The anatomy of a DQG certificate for dialane (Al₂H₆), (8e, 8o)

The model geometry is D2h, with these bond lengths in Å: Al1–H1, Al1–H2, Al2–H1, Al2–H2 1.74; Al1–H3, Al1–H4, Al2–H5, Al2–H6 1.58. Angles: Al2–H1–Al1 97°, H3–Al1–H1 109°. Dihedrals: Al2–H1–Al1–H2 0°, H3–Al1–H1–Al2 about 108°. H is the Coulomb Hamiltonian of 8 electrons in the 8 natural orbitals of a ¹Ag CASSCF/def2-SVP solution, with 12 inner orbitals (3 ag, 2 b₂g, 1 b₃g, 3 b₁u, 1 b₂u, 2 b₃u) kept full. This finite model is defined by its integrals in double precision, and its lower bounds say nothing about the continuum.

Orbitals (D2h labels; main atomic weights; outer means beyond the valence shells):
1 (ag): σ(Al–H); H3/H4/H5/H6 1s 58%, Al 3s 35%
2 (b₁u): σ(Al–H); H3/H4/H5/H6 1s 52%, Al 3s 35%
3 (ag): σ(Al–H); H1/H2 1s 48%, Al 3p 33%
4 (b₂u): σ(Al–H); H1/H2 1s 68%, Al 3p 30%
5 (ag): σ*(Al–H); H1/H2 1s 48%, Al 3p 23%
6 (b₃g): partly outer Al p
7 (b₁u): σ*(Al–H); Al 3s 41%, Al 3p 24%, non-valence 29%
8 (b₂u): σ*(Al–H); Al 3p 52%, H1/H2 1s 29%, non-valence 19%

The determinant Φ with occupations |22220000⟩ lies at −487.1569 hartree. E is H's lowest singlet eigenvalue, in millihartree (mEh) from there, and −E will be called the correlation energy. Which spin and symmetry blocks of the D, Q and G conditions carry the lower bound, and which squares hold its slack?

Energy bounds are rounded outwards (lower ones down, upper ones up). The gaps and percentages that follow come from the printed numbers, except the channels' shares in Φ and Ψ, which are rounded to add up to 100%.

⟨H⟩ is linear in the one- and two-electron density matrices (the moments), so its minimum under conditions that every state obeys is a lower bound, here certified in interval arithmetic. The minimizing moments are called the optimum. With annihilators a, occupations n = a†a and their total N, ⟨B†B⟩ ≥ 0 for any linear combination B of monomials aa (D), a†a† (Q) or a†a (G). For aaa (T1) or a†aa (T2), the three-electron terms cancel in ⟨B†B + BB†⟩ ≥ 0. T2′ is ⟨B†B + CC†⟩ ≥ 0, where C is of type a†aa and B adds single annihilators to it. The moments are spin-invariant, and obey the sum rules ⟨X(N − 8)⟩ = ⟨XS_z⟩ = 0 for X = 1 or a†a. So the 8 electrons form 10 singlet and 18 triplet pairs, as do the 8 holes. The singlet operators are P(p,q) = (a_p↑a_q↓ + a_q↑a_p↓)/√2, P(p,p) = a_p↑a_p↓ and C(p,q) = (a†_p↑a_q↑ + a†_p↓a_q↓)/√2, and the triplets are represented by R(p,q) = a_p↑a_q↑ and M(p,q) = a†_p↑a_q↓. Each condition thus splits into a singlet and a triplet channel, which are matrices with a row for each operator.

Full CI (468 ¹Ag functions) gives a state Ψ with the leading weights |22220000⟩ 0.972, |22110110⟩ 0.0064, |22111001⟩ 0.0060, |22202000⟩ 0.0037, |22200200⟩ 0.0025, |22022000⟩ 0.0022 and occupations 2.000, 1.999, 1.976, 1.968, 0.019, 0.014, 0.013, 0.011. Ψ proves E ≤ −42.6002 and is numerically exact, so a lower bound's gap to that is its own slack. DQG gives E ≥ −45.38 in 0.09 s, a gap of 2.7798 mEh, or 6.5% of the correlation energy.

The multipliers found write H − L = Σ w B†B, with L the bound and w ≥ 0 in mEh, up to the sum rules and the spin average. So in Φ the squares add up to −L = 45.38 mEh. These are the largest, with the leading terms of each normalized B (all such details are uncertified).
block | terms of B that annihilate Φ | its other terms | w | ⟨B†B⟩ in Φ | product
G singlet B₁u | 0.69 C(4,6) − 0.68 C(3,7) − 0.13 C(1,2) + … | 0.08 C(6,4) − 0.07 C(7,3) + … | 680 | 0.011 | 7.48
D singlet Ag | 0.66 P(5,5) + 0.45 P(8,8) + 0.42 P(7,7) + … | 0.09 P(4,4) + 0.08 P(3,3) + … | 405 | 0.016 | 6.48
Q singlet Ag | 0.54 P†(3,3) + 0.50 P†(4,4) + 0.45 P†(2,2) + … | 0.06 P†(5,5) + 0.05 P†(7,7) + 0.05 P†(6,6) + 0.04 P†(8,8) | 415 | 0.011 | 4.57
D singlet B₂u | 0.75 P(5,8) + 0.65 P(6,7) + … | −0.11 P(3,4) | 354 | 0.012 | 4.25
That is 50% of the sum.

In Ψ they add up to the gap, and the bound would be exact if every B annihilated Ψ. These are the largest there.
block | terms of B that annihilate Φ | its other terms | w | ⟨B†B⟩ in Ψ | product
G singlet B₂u | 0.44 C(4,5) + 0.42 C(3,4) − 0.41 C(5,8) + … | 0.05 C(5,4) − 0.03 C(8,3) + 0.02 C(6,2) + … | 1004 | 0.00025 | 0.251
G triplet Ag | 0.52 M(4,8) + 0.48 M(5,5) − 0.42 M(3,5) + … | 0.05 M(5,3) − 0.04 M(8,4) + … | 467 | 0.00037 | 0.173
G singlet B₃g | 0.71 C(4,7) − 0.67 C(3,6) + 0.13 C(1,6) + … | 0.04 C(7,4) − 0.04 C(6,3) − 0.03 C(8,2) + 0.02 C(6,1) | 574 | 0.00024 | 0.138
G singlet Ag | 0.87 C(2,7) + 0.35 C(3,5) − 0.28 C(1,3) + … | 0.08 C(1,1) − 0.07 C(3,3) + 0.03 C(5,3) + 0.02 C(8,4) + 0.02 C(7,2) + … | 123 | 0.0011 | 0.135
That is 25% of the sum.

Each channel's share of those two sums, over all its squares before rounding, and the bound without it:
channel | rows | in Φ | in Ψ | E ≥ without it | factor on the gap
D singlet | 36 | 24% | 7% | −49.14 | ×2.35
D triplet | 28 | < 1% | 9% | −45.67 | ×1.10
Q singlet | 36 | 22% | 16% | −47.14 | ×1.63
Q triplet | 28 | < 1% | 1% | −45.45 | ×1.03
G singlet | 64 | 42% | 40% | −75.1 | ×11.7
G triplet | 64 | 12% | 27% | −50.10 | ×2.70

Without the G singlet, the optimum violates G, for example on orbitals 3, 4 [σ(Al–H)], 6 [partly outer Al p] and 7 [σ*(Al–H)]. Take B₁ = a†₇↓a₃↓, B₂ = a†₆↑a₄↑ and B₃ = a†₃↑a₇↑.
rounded mean of | Ψ | optimum
B₁†B₁ = n₃↓(1−n₇↓) = n₃↓ − n₃↓n₇↓ | 0.985 | 0.976
B₂†B₂ = n₄↑(1−n₆↑) = n₄↑ − n₄↑n₆↑ | 0.982 | 0.974
B₃†B₃ = (1−n₃↑)n₇↑ = n₇↑ − n₃↑n₇↑ | 0.004 | 0.017
B₁†B₂ = a†₃↓a₇↓a†₆↑a₄↑ = −a†₃↓a†₆↑a₇↓a₄↑ | −0.001 | 0.000
B₁†B₃ = a†₃↓a₇↓a†₃↑a₇↑ = a†₃↑a†₃↓a₇↓a₇↑ | −0.043 | −0.119
B₂†B₃ = a†₄↑a₆↑a†₃↑a₇↑ = −a†₃↑a†₄↑a₇↑a₆↑ | 0.011 | 0.124
For B = B₁ − B₂ + 6B₃, the last column gives ⟨B†B⟩ = 0.976 + 0.974 + 36×0.017 − 2×0.000 − 12×0.119 − 12×0.124 = −0.354, against 1.465 in Ψ.

Without the G triplet, the optimum violates G, for example on orbitals 3, 4 [σ(Al–H)]. Take B₁ = a†₄↑a₃↓ and B₂ = a†₃↑a₄↓.
rounded mean of | Ψ | optimum
B₁†B₁ = n₃↓(1−n₄↑) = n₃↓ − n₃↓n₄↑ | 0.010 | 0.003
B₂†B₂ = (1−n₃↑)n₄↓ = n₄↓ − n₃↑n₄↓ | 0.006 | −0.001
B₁†B₂ = a†₃↓a₄↑a†₃↑a₄↓ = −a†₃↑a†₃↓a₄↓a₄↑ | −0.007 | −0.007
The last column's −0.001 for B₂ is already impossible, and the cross term makes it worse. For B = B₁ + B₂, ⟨B†B⟩ = 0.003 − 0.001 − 2×0.007 = −0.012, against 0.002 in Ψ.

Without the D singlet, the optimum violates D, for example on orbitals 3 [σ(Al–H)] and 5, 7 [σ*(Al–H)]. Take B₁ = a₃↓a₃↑, B₂ = a₅↓a₅↑ and B₃ = a₇↓a₇↑.
rounded mean of | Ψ | optimum
B₁†B₁ = n₃↑n₃↓ | 0.982 | 0.982
B₂†B₂ = n₅↑n₅↓ | 0.006 | 0.006
B₃†B₃ = n₇↑n₇↓ | 0.003 | 0.005
B₁†B₂ = a†₃↑a†₃↓a₅↓a₅↑ | −0.047 | −0.072
B₁†B₃ = a†₃↑a†₃↓a₇↓a₇↑ | −0.043 | −0.064
B₂†B₃ = a†₅↑a†₅↓a₇↓a₇↑ | 0.004 | −0.003
For B = B₁ + 5B₂ + 5B₃, the last column gives ⟨B†B⟩ = 0.982 + 25×0.006 + 25×0.005 − 10×0.072 − 10×0.064 − 50×0.003 = −0.253, against 0.507 in Ψ.

Without the Q singlet, the optimum violates Q, for example on orbitals 1, 2 [σ(Al–H)]. Take B₁ = a†₁↑a†₁↓ and B₂ = a†₂↑a†₂↓.
rounded mean of | Ψ | optimum
B₁†B₁ = (1−n₁↑)(1−n₁↓) = 1 − n₁↑ − n₁↓ + n₁↑n₁↓ | 0.0000 | 0.0004
B₂†B₂ = (1−n₂↑)(1−n₂↓) = 1 − n₂↑ − n₂↓ + n₂↑n₂↓ | 0.0001 | 0.0003
B₁†B₂ = a₁↓a₁↑a†₂↑a†₂↓ = a†₂↑a†₂↓a₁↓a₁↑ | 0.0001 | −0.0013
For B = B₁ + B₂, the last column gives ⟨B†B⟩ = 0.0004 + 0.0003 − 2×0.0013 = −0.0019, against 0.0003 in Ψ.

Without the D triplet, the optimum violates D, for example on orbitals 3, 4 [σ(Al–H)] and 5, 8 [σ*(Al–H)]. Take B₁ = a₅↑a₃↑ and B₂ = a₈↑a₄↑.
rounded mean of | Ψ | optimum
B₁†B₁ = n₃↑n₅↑ | 0.0056 | 0.0036
B₂†B₂ = n₄↑n₈↑ | 0.0025 | 0.0011
B₁†B₂ = a†₃↑a†₅↑a₈↑a₄↑ | 0.0036 | 0.0034
In the last column the cross term's size exceeds the Cauchy–Schwarz limit √(0.0036×0.0011) = 0.0020. For B = B₁ − B₂, ⟨B†B⟩ = 0.0036 + 0.0011 − 2×0.0034 = −0.0021, against 0.0009 in Ψ.

Dropping a single symmetry block of G gives these lower bounds, and factors on the gap.
symmetry | rows | singlet | triplet
Ag | 18 | −47.51 (×1.77) | −46.69 (×1.47)
B₃g | 14 | −49.24 (×2.39) | −45.51 (×1.05)
B₁u | 16 | −59.83 (×6.20) | −45.78 (×1.14)
B₂u | 16 | −57.04 (×5.19) | −47.57 (×1.79)

Adding three-index channels to DQG, one at a time:
added | rows | E ≥ | gap closed | seconds
T1 doublet | 168 | −43.524 | 67% | 0.2
T1 quartet | 56 | −44.94 | 16% | 0.1
T2′ doublet | 520 | −42.6308 | 99% | 0.9
T2′ quartet | 224 | −43.613 | 64% | 0.2
all four | 968 | −42.6308 | 99% | 1.3